The π population of C4 in orotic acid from density matrices under an energy cap

Orotic acid, C₅H₄N₂O₄, has the SMILES OC(=O)c1cc(=O)[nH]c(=O)[nH]1, whose order numbers its heavy atoms. It is held planar, with these (y, z) in Å: O1 (−1.10, 2.59), C2 (0.16, 2.10), O3 (1.15, 2.78), C4 (0.16, 0.60), C5 (1.32, −0.09), C6 (1.31, −1.55), O7 (2.29, −2.28), N8 (0, −2.10), C9 (−1.21, −1.42), O10 (−2.30, −1.97), N11 (−1.06, −0.04), H on O1 (−1.02, 3.56). The other hydrogens lie on the outer bisectors, with C–H = 1.09 Å and N–H = 1.01 Å. Ĥ is the Coulomb Hamiltonian of 8 of its 14 valence π electrons (72 electrons in all are frozen) in 8 orbitals: π₄² π₅² π₆² π₇² of Hartree–Fock (RHF) in 6-31G, and the 4 virtual π combinations closest to the STO-3G space. Its rounded integrals define a finite-basis problem, not the continuum one. Energies are in mEh, with totals counted from E(RHF) = −599.793 Eh. The Fock levels are π₄ −549 (36% on O1), π₅ −525 (33% on O3), π₆ −439 (46% on N8), π₇ −380 (37% on C5), π₈ 86, π₉ 205 (33% on C9), π₁₀ 234 (31% on C2) and π₁₁ 362. Percentages are uncertified weights of orbitals on atoms and, below, of vectors in excitations i → a of the RHF determinant (only the largest are listed).

ψ is the lowest of 1764 ¹A′ states (in Cs), and A is the π population of C4, the number of electrons in its atomic orbital. Operators are projected on these states. Atomic orbitals are the valence STO-3G functions, projected on all valence π orbitals, inactive ones included, and Löwdin-orthogonalized. Enclose ⟨A⟩ in ψ by semidefinite programs over the 1108 elements of the one- and two-electron density matrices, given the electron number N, the spin S and an upper bound U on the energy. Bounds are rounded outwards. Widths are taken from the printed bounds; other table entries, intermediate steps and diagnostics use unrounded values.

The one-electron matrix of A has the rounded eigenvalues 0 (×7), 0.895, and the frozen electrons add 0.209. Filling the unrounded ones from either end with 4 pairs gives A₋ = 0.2 ≤ A ≤ A₊ = 2. Shell by shell, RHF gives 0.2094 (frozen electrons) + 2×0.1380 (π₄) + 2×0.0975 (π₅) + 2×0.0007 (π₆) + 2×0.1373 (π₇) ≈ 0.96. Every state has ⟨O†O⟩ ≥ 0 for O ~ aa (D), a†a† (Q) and a†a (G), and ⟨O†O + OO†⟩ ≥ 0 for aaa (T1). For O ~ a†a that keep its spin and spatial symmetry, the eigenstate ψ also obeys 28 Brillouin equations ⟨[Ĥ, O]⟩ = 0 (B) and, being the lowest, stability, ⟨[O†, [Ĥ, O]]⟩ ≥ 0 (St). So ⟨A⟩ lies between the extremes of A over all density matrices that pass these tests and have ⟨Ĥ⟩ ≤ U; no gap is needed. With U = −56.90, from full CI, verified dual solutions give these intervals, whose widths are in units of 0.0255, the distance from RHF's 0.9565 to the uncertified true 0.9820:
conditions | largest block | seconds | energy ≥ | ⟨A⟩ | width
D and occupations ≤ 2 | 36 | 1.1 | −1849 | [0.20, A₊] | 71
DQ | 36 | 1.7 | −472 | [0.47, 1.64] | 46
DQG | 64 | 3.4 | −66.1 | [0.83, 1.13] | 12
DQG + B | 64 | 3.3 | −66.1 | [0.944, 1.022] | 3.1
DQG + T1 | 168 | 10 | −58.8 | [0.91, 1.05] | 5.5
DQG + T1 + B | 168 | 9.5 | −58.8 | [0.966, 0.999] | 1.3

B removes 74% of the DQG width. It cannot raise the energy bound, since the relaxed set is closed under orbital rotations. T1 takes the distance from that bound to U from 9.2 to 1.9, for which a square-root law predicts a width of 0.3×√(1.9/9.2) ≈ 0.14; it is 0.14. Keeping occupations between 0 and 2, DQG + B gives [0.91, 1.04] without D, [0.93, 1.04] without Q and [0.57, 1.52] without G.

On states of this N and S, with the squares O†O sorted by O's spin, the DQG certificates read, with rounded multipliers, A − 0.83 ⪰ 0.00801(U − Ĥ) + squares, whose mean in ψ includes 48% from singlet G, 20% from triplet G and 17% from singlet D; and 1.13 − A ⪰ 0.00797(U − Ĥ) + squares, whose mean in ψ includes 52% from singlet G, 19% from triplet G and 14% from singlet Q. DQG's extreme one-electron density matrices (uncertified) differ most in:
element | of A | at the minimum | in ψ | at the maximum
π₇–π₈ | 0.165 | −0.083 | 0.006 | 0.060
π₅–π₈ | 0.139 | −0.065 | −0.001 | 0.066
π₄–π₈ | 0.165 | −0.048 | 0.008 | 0.081
π₇–π₁₀ | 0.126 | −0.063 | 0.016 | 0.057
The minimum has |⟨[Ĥ, O]⟩| = 79 for the rotation of π₄ into π₁₁, and a violated doublet T1 condition, led by a(π₇) a(π₇) a(π₉). The maximum has |⟨[Ĥ, O]⟩| = 84 for the rotation of π₄ into π₁₁, and a violated doublet T1 condition, led by a(π₆) a(π₆) a(π₉).

Looser caps give these intervals, beside the extremes over genuine states under the same cap:
cap U | all ¹A′ states (uncertified) | DQG | DQG + B | DQG + B + St
none | – | [0.20, A₊] | [0.20, A₊] | [0.38, 1.69]
0 (RHF) | [0.62, 1.34] | [0.59, 1.38] | [0.86, 1.12] | [0.86, 1.12]
−54.1 (CISD) | [0.90, 1.06] | [0.81, 1.15] | [0.939, 1.029] | [0.939, 1.029]
−56.90 (full CI) | [0.9787, 0.9852] | [0.83, 1.13] | [0.944, 1.022] | [0.944, 1.022]

Under the RHF and CISD caps, DQG + B gives a narrower interval than perfect knowledge of which density matrices belong to states would. With no cap, B and St leave 73% of DQG's interval, and B alone 100%. The RHF value, 0.9565, is first excluded by DQG + T1 + B, and that proves that correlation in this space raises ⟨A⟩ by 0.009 to 0.043.